Two-sided bounds for a Dirac particle in the cut-off Coulomb potential

In the continuum in three dimensions (ħ = c = 1, unit mass), the radial Dirac equations are G′ + κG/r = (1 + E − V)F and F′ − κF/r = (1 − E + V)G, with V = −0.4/(r + 0.2). Bound the lowest level above −1 for κ = −3 (3d5/2), κ = 2 (3d3/2) and κ = −4 (4f7/2). Errors are relative to the binding energy 1 − E.

Bounds are rounded outwards (lower ones down, upper ones up). Errors come from the printed numbers.

Eliminating F shows that Q = ∫[(G′ + κG/r)²/(1 + E − V) + (1 − E + V)G²] dr vanishes on an eigenfunction. Its denominator is positive for E > −1, as V ≤ 0. Completing the square with any guess y(r) for −F/G gives Q ≥ ∫(1 + y²)(L − E)G² dr, where L = V + (1 − y² + y′ − 2κy/r)/(1 + y²). So E ≥ inf L. Since Q falls as E rises, any G with Q < 0 at a trial energy under 1 puts a level below it (Talman's minimax). Averages are taken in G². From a simple start, and with coefficients from convex optimization, each step adds the term that does best and can be rounded and proved in interval arithmetic, with near ties going to the shorter formula. A few of the others, picked by rank, are compared with it, using unrounded and uncertified optima. The tables give L at a few radii, the lower bound's error, and the time to round and prove it. Errors are measured from the middle of a validated node count's interval.

Take κ = −3 (3d5/2). As V ≥ −0.4/r, E ≥ √(1 − (0.4/3)²) ≥ 0.99107 (2.1%).
1. With y = 0.0658, L = V + (0.99567036 + 0.3948/r)/1.00432964 ≥ 0.991227, tightest at r ≈ 23.
2. Adding r/(1 + r²) removes 99% of the error. That gain would be 96% as large with 1/(1 + r) and 48% with 1/(20 + r). With y = 0.066251 − 0.015589r/(1 + r²), y′ + 6y/r = 0.397506/r − 0.015589(7 + 5r²)/(1 + r²)² and L ≥ 0.99125773, tightest at r ≈ 6.1 and 24.
A node count gives 0.9912578969 < E < 0.9912578970.
step | L(9) | L(17) | L(25) | L(37) | L(60) | error | time
1 | 0.991577 | 0.991246 | 0.991229 | 0.991250 | 0.991285 | 0.35% | 20 ms
2 | 0.99125837 | 0.99125790 | 0.99125774 | 0.99125792 | 0.99125837 | 0.0019% | 0.2 s
G = r³ e^(−0.13r) has ⟨V⟩ ≈ −0.017155371 and ⟨0.13²/(1.9912594 − V)⟩ ≈ 0.008414715, whose sum is below −0.0087406, so E ≤ 0.9912594 (0.017%). G = r^3.01 e^(−0.132r) has ⟨V⟩ ≈ −0.01735940968 and ⟨(0.01/r − 0.132)²/(1.99125792 − V)⟩ ≈ 0.00861731985, whose sum is below −0.00874208, so E ≤ 0.99125792 (0.00026%). The Schrödinger equation gives about 0.9912943, rest mass included, which these bounds exclude even without the node count.

Take κ = 2 (3d3/2).
1. With y = −1.25/r + 0.02, y′ − 4y/r = 6.25/r² − 0.08/r and L ≥ 0.98789, tightest at r ≈ 17.
2. Adding r/(4 + r²) removes 99% of the error. That gain would be 98% as large with r/(1 + r). With y = −1.25/r + 0.066 − 1.2358r/(4 + r²), y′ − 4y/r = 6.25/r² − 0.264/r + 1.2358(12 + 5r²)/(4 + r²)² and L ≥ 0.991164, tightest at r ≈ 12 and 26.
3. Adding e^(−0.5r) removes 65% of the error. That gain would be 35% as large with r/(1 + r²). With y = −1.24/r + 0.06614 − 1.2525r/(4 + r²) − 0.1e^(−0.5r), y′ − 4y/r = 6.2/r² − 0.26456/r + 1.2525(12 + 5r²)/(4 + r²)² + 0.05(8 + r)e^(−0.5r)/r and L ≥ 0.9911775, tightest at r ≈ 15 and 29.
A node count gives 0.9911848462 < E < 0.9911848463.
step | L(9) | L(16) | L(25) | L(36) | L(50) | error | time
1 | 0.99597 | 0.98792 | 0.98912 | 0.99112 | 0.99288 | 37% | 90 ms
2 | 0.991216 | 0.991169 | 0.991164 | 0.991169 | 0.991185 | 0.24% | 0.3 s
3 | 0.9911952 | 0.9911776 | 0.9911780 | 0.9911788 | 0.9911870 | 0.083% | 0.4 s
G = r³ e^(−0.13r) has ⟨V⟩ ≈ −0.017155371 and ⟨(5/r − 0.13)²/(1.9911906 − V)⟩ ≈ 0.008345895, whose sum is below −0.0088094, so E ≤ 0.9911906 (0.065%). G = r^2.97 e^(−0.132r) has ⟨V⟩ ≈ −0.01759026611 and ⟨(4.97/r − 0.132)²/(1.99118488 − V)⟩ ≈ 0.00877514139, whose sum is below −0.00881512, so E ≤ 0.99118488 (0.00038%).

Take κ = −4 (4f7/2). As V ≥ −0.4/r, E ≥ √(1 − (0.4/4)²) ≥ 0.994987 (1.2%).
1. With y = 0.0496, L = V + (0.99753984 + 0.3968/r)/1.00246016 ≥ 0.995037, tightest at r ≈ 38.
2. Adding r/(4 + r²) removes 99.8% of the error. That gain would be 95% as large with r/(2 + r). With y = 0.0498402 − 0.011345r/(4 + r²), y′ + 8y/r = 0.3987216/r − 0.011345(36 + 7r²)/(4 + r²)² and L ≥ 0.995044128, tightest at r ≈ 26 and 61.
A node count gives 0.9950441408 < E < 0.9950441409.
step | L(20) | L(30) | L(44) | L(61) | L(90) | error | time
1 | 0.9950811 | 0.9950409 | 0.9950380 | 0.9950448 | 0.9950552 | 0.14% | 20 ms
2 | 0.995044166 | 0.995044130 | 0.995044130 | 0.995044128 | 0.995044133 | 0.00026% | 0.2 s
G = r⁴ e^(−0.099r) has ⟨V⟩ ≈ −0.00984436102 and ⟨0.099²/(1.99504421 − V)⟩ ≈ 0.00488856752, whose sum is below −0.00495579, so E ≤ 0.99504421 (0.0014%). G = r^4.01 e^(−0.0996r) has ⟨V⟩ ≈ −0.009879148142 and ⟨(0.01/r − 0.0996)²/(1.99504415 − V)⟩ ≈ 0.004923291156, whose sum is below −0.00495585, so E ≤ 0.99504415 (0.00018%).

Without the node counts, the best bounds above put E(2) − E(−3) between −0.0000805 and −0.0000728, which fixes the sign of this spin–orbit splitting, and E(−4) − E(2) between 0.0038592 and 0.0038667.